Bounds on the lowest ²Σ⁺ and ⁴Σ⁺ levels of LiHeH₂⁴⁺ (line, R = 0.8 bohr)

Three electrons move in the continuum around fixed nuclei: Li, He, H(1) and H(2) lie on a line in that order, with spacing R, where R = 0.8. In atomic units Ĥ = h₁ + h₂ + h₃ + 1/r₁₂ + 1/r₁₃ + 1/r₂₃, with h = −∇²/2 − 3/r_Li − 2/r_He − 1/r_H(1) − 1/r_H(2). Energies omit the nuclear repulsion, 1/0.8 + 2/0.8 + 6/0.8 + 2/1.6 + 3/1.6 + 3/2.4 = 15.625. The point group is C∞v, of whose rotations about the z axis only multiples of 45° are used to sort the states. In each of the sectors ²Σ⁺ (totally symmetric) and ⁴Σ⁺, the levels are E₀ ≤ E₁ ≤ …, with each multiplet counted once. Enclose E₀.

Bounds are rounded outwards (lower ones and ρ down, upper ones up). Percentage gaps come from the printed numbers.

The simplest bound unites the centres. With the hydrogen-like g_A = −∇²/2 − 7/r_A, h = (3/7)g_Li + (2/7)g_He + (1/7)g_H(1) + (1/7)g_H(2), so dropping the repulsion and filling each g's shells gives at least −55.125 for doublets (1s² 2s) and −36.75 for quartets (1s 2s 2p). The states of h below −1.17 are counted by the eigenvalues above 1 of its Birman–Schwinger kernel. Expanding that in 2024 Sturmians, with a bound on the rest, shows that eigenvalue number 31 is at most 0.97, so there are only 30: 10×σ + 6×π + 3×δ + φ. Gaussian orbitals |i⟩ approximate those, and 4×σ + 2×π more allow for correlation. Bounds on their residuals prove h ≥ Σ eᵢ|i⟩⟨i| − 1.17(1 − P), where P projects on all 38. These are the main ones used below, with their radius about the centre of charge, their mean inverse distance from each kind of centre (which shows where they sit) and their e:

orbital | √⟨r²⟩ | ⟨1/r_Li⟩ | ⟨1/r_He⟩ | ⟨1/r_H(1)⟩ | ⟨1/r_H(2)⟩ | e
1σ | 0.799 | 2.64 | 1.76 | 0.79 | 0.48 | −8.440
2σ | 0.891 | 1.53 | 1.80 | 1.38 | 0.72 | −5.888
3σ | 1.45 | 0.79 | 1.13 | 1.27 | 1.27 | −3.910
1π | 1.24 | 0.97 | 1.02 | 0.74 | 0.50 | −3.857
4σ | 1.8 | 0.90 | 0.71 | 0.59 | 0.51 | −3.070
5σ | 2.1 | 0.67 | 0.68 | 0.71 | 0.51 | −2.504
1δ | 2.0 | 0.57 | 0.60 | 0.53 | 0.43 | −2.208
6σ | 2.5 | 0.58 | 0.70 | 0.68 | 0.74 | −2.040
1φ | 3.0 | 0.37 | 0.38 | 0.37 | 0.33 | −1.389

Without repulsion a configuration has its bare energy, the sum of its e. Bazley's projection restores part of the repulsion: by Cauchy–Schwarz, 1/r₁₂ is at least the operator that is (Q r₁₂ Q)⁻¹ on a set Q of orbital pairs and 0 elsewhere. One use of it is to split Ĥ into pairs, as half the sum of hᵢ + hⱼ + 2/rᵢⱼ. Each term is then above −12.610 (³Σ⁺) as a triplet and −13.990 (¹Σ⁺) as a singlet. That gives (3/4)(−12.610 − 13.990) ≥ −19.950 for doublets, which have on average 3/2 pairs of each kind, and (3/2)(−12.610) ≥ −18.915 for quartets, whose three pairs are all triplets. With the three projected repulsions kept together, a state with an electron outside P is only known to lie above the other two electrons' bound plus that electron's −1.17. That is a ceiling on the bounds, at −15.357 − 1.17 = −16.527 for doublets and −13.441 − 1.17 = −14.611 for quartets. With all pairs in Q, the sectors with the lowest bounds are:

sector | lowest configuration | bare | configurations | E₀ ≥
²Σ⁺ | (1σ)² 2σ | −8.440 − 8.440 − 5.888 = −22.768 | 2189 | −19.321
²Π | (1σ)² 1π | −8.440 − 8.440 − 3.857 = −20.737 | 3086 | −17.606
²Δ | (1σ)² 1δ | −8.440 − 8.440 − 2.208 = −19.088 | 2243 | −16.568
²Φ | (1σ)² 1φ | −8.440 − 8.440 − 1.389 = −18.269 | 1483 | ceiling
⁴Σ⁺ | 1σ 2σ 3σ | −8.440 − 5.888 − 3.910 = −18.238 | 906 | −16.033
⁴Π | 1σ 2σ 1π | −8.440 − 5.888 − 3.857 = −18.185 | 1444 | −15.774
⁴Δ | 1σ 2σ 1δ | −8.440 − 5.888 − 2.208 = −16.536 | 1030 | −14.662
⁴Σ⁻ | 1σ (1π)² | −8.440 − 3.857 − 3.857 = −16.154 | 710 | ceiling
⁴Φ | 1σ 2σ 1φ | −8.440 − 5.888 − 1.389 = −15.717 | 674 | ceiling

The next bare energies in ²Σ⁺ are (1σ)² 3σ at −20.790, 1σ (2σ)² at −20.216 and (1σ)² 4σ at −19.950. The next bare energies in ⁴Σ⁺ are 1σ 2σ 4σ at −17.398, 1σ 2σ 5σ at −16.832 and 1σ 2σ 6σ at −16.368. With Q limited to pairs of the lowest orbitals (41 s in all), the ceiling and the first two levels' bounds are:

orbitals | ²Σ⁺ ceiling | E₀ ≥ | E₁ ≥ | ⁴Σ⁺ ceiling | E₀ ≥ | E₁ ≥
2 | −16.697 | −19.637 | −19.438 | −14.695 | −17.436 | −16.596
3 | −16.682 | −19.583 | −18.583 | −14.663 | −16.564 | −16.197
5 | −16.673 | −19.574 | −18.574 | −14.663 | −16.564 | −16.197
8 | −16.646 | −19.536 | −18.094 | −14.657 | −16.183 | −15.992
12 | −16.637 | −19.505 | −18.048 | −14.645 | −16.128 | −15.393
18 | −16.627 | −19.490 | −18.033 | −14.643 | −16.119 | −15.374
30 | −16.622 | −19.477 | −18.019 | −14.639 | −16.106 | −15.367
34 | −16.577 | −19.411 | −17.964 | −14.634 | −16.089 | −15.341
38 | −16.527 | −19.321 | −17.873 | −14.611 | −16.033 | −15.308

For a normalized ψ of K symmetrized correlated Gaussians, λ = ⟨Ĥ⟩ is an upper bound and r = (Ĥ − λ)ψ is the residual. If λ < ρ ≤ E₁, then (Ĥ − E₀)(Ĥ − ρ) ≥ 0, which gives Temple's E₀ ≥ λ − ‖r‖²/(ρ − λ). Even with half its kinetic energy, h is certified to stay above −13.8. So with T the electrons' kinetic energy and any s > 0, Ĥ + c ≥ (T + s)/2 for c = 41.4 + s/2. Dividing the product by Ĥ + c discounts the residual's short wavelengths, and gives the weighted bound E₀ ≥ λ − μ(ρ + c)/(ρ − λ) for a certified μ ≥ 2⟨r|(T + s)⁻¹|r⟩. Both norms are rounded up far enough to cover the rounding of λ.

²Σ⁺ has ρ = −17.873, s = 10 and c = 46.4:

K | λ | ‖r‖² | μ | Temple's bound | weighted bound | seconds
4 | −18.722 | 43.2 | 0.610 | −69.7 | −39.219 | 0.3
8 | −18.939 | 31.6 | 0.305 | −48.6 | −27.102 | 0.7
16 | −19.062 | 24.8 | 0.162 | −40.0 | −22.949 | 1.5
32 | −19.126 | 15.0 | 0.0593 | −31.1 | −20.477 | 3.7
64 | −19.149 | 9.38 | 0.0183 | −26.51 | −19.559 | 11
128 | −19.156 | 4.51 | 0.00507 | −22.68 | −19.269 | 45
256 | −19.1578 | 2.71 | 0.00113 | −21.27 | −19.1829 | 190

In the last row ρ − λ = 1.2848, so the weighted bound subtracts 0.00113·28.527/1.2848 ≤ 0.0251.

⁴Σ⁺ has ρ = −15.308, s = 10 and c = 46.4:

K | λ | ‖r‖² | μ | Temple's bound | weighted bound | seconds
4 | −15.600 | 28.5 | 0.380 | −113.3 | −56.063 | 0.3
8 | −15.787 | 24.0 | 0.241 | −65.9 | −31.431 | 0.7
16 | −15.910 | 18.8 | 0.118 | −47.2 | −22.005 | 1.5
32 | −15.962 | 12.4 | 0.0480 | −35.0 | −18.244 | 3.9
64 | −15.982 | 7.28 | 0.0153 | −26.8 | −16.688 | 13
128 | −15.988 | 4.04 | 0.00430 | −21.93 | −16.185 | 46
256 | −15.9901 | 2.18 | 0.000960 | −19.19 | −16.0339 | 180

In the last row ρ − λ = 0.6821, so the weighted bound subtracts 0.000960·31.092/0.6821 ≤ 0.0438.

Here are the lower bounds together. In brackets is each one's gap to the best upper bound, relative to the ionization energy (the ion's ground energy, from a separate trial function, less this level's upper bound: −15.257 + 19.157 = 3.900 for ²Σ⁺) and the mean electron repulsion (2.142 for ⁴Σ⁺).

method | ²Σ⁺ | ⁴Σ⁺
united centres | −55.125 (922%) | −36.75 (969%)
bare | −22.768 (93%) | −18.238 (105%)
pairs | −19.950 (20%) | −18.915 (137%)
Bazley, 38 orbitals | −19.321 (4.2%) | −16.033 (2.0%)
Temple | −21.27 (54%) | −19.19 (149%)
weighted | −19.1829 (0.64%) | −16.0339 (2.0%)
E₀ ∈ | [−19.1829, −19.1578] | [−16.033, −15.9901]

⁴Σ⁺ − ²Σ⁺ is in [3.1248, 3.1928], and the first row whose bound on ⁴Σ⁺ proves that order is "bare". Adding 15.625 for the centres puts ²Σ⁺ above −3.558, at least 5.664 above separated ground-state Li⁺ + He⁺ + H⁺ + H⁺ (at most −(3 − 5/16)² − 2 ≤ −9.222, by a screened 1s² trial function). Adding 15.625 for the centres puts ⁴Σ⁺ above −0.408, at least 6.592 above separated ground-state Li²⁺ + He⁺ + H + H⁺ (−9/2 − 2 − 1/2 = −7). The lowest doublet is ²Σ⁺, as the same methods give ²Π ≥ −17.606, ²Δ ≥ −16.568 and at least −16.527 in every other sector. The lowest quartet is ⁴Σ⁺, as the same methods give ⁴Π ≥ −15.774, ⁴Δ ≥ −14.662 and at least −14.611 in every other sector. The last trial functions have these means, which are not bounds (Σ runs over the electrons or their pairs, and equivalent centres are averaged):

state | kinetic energy | r₁₂ | Σ1/rᵢⱼ | Σ1/r_Li | Σ1/r_He | Σ1/r_H(1) | Σ1/r_H(2)
²Σ⁺ | 10.458 | 1.23 | 3.287 | 6.080 | 4.820 | 3.140 | 1.881
⁴Σ⁺ | 10.735 | 1.73 | 2.142 | 4.751 | 4.413 | 3.261 | 2.527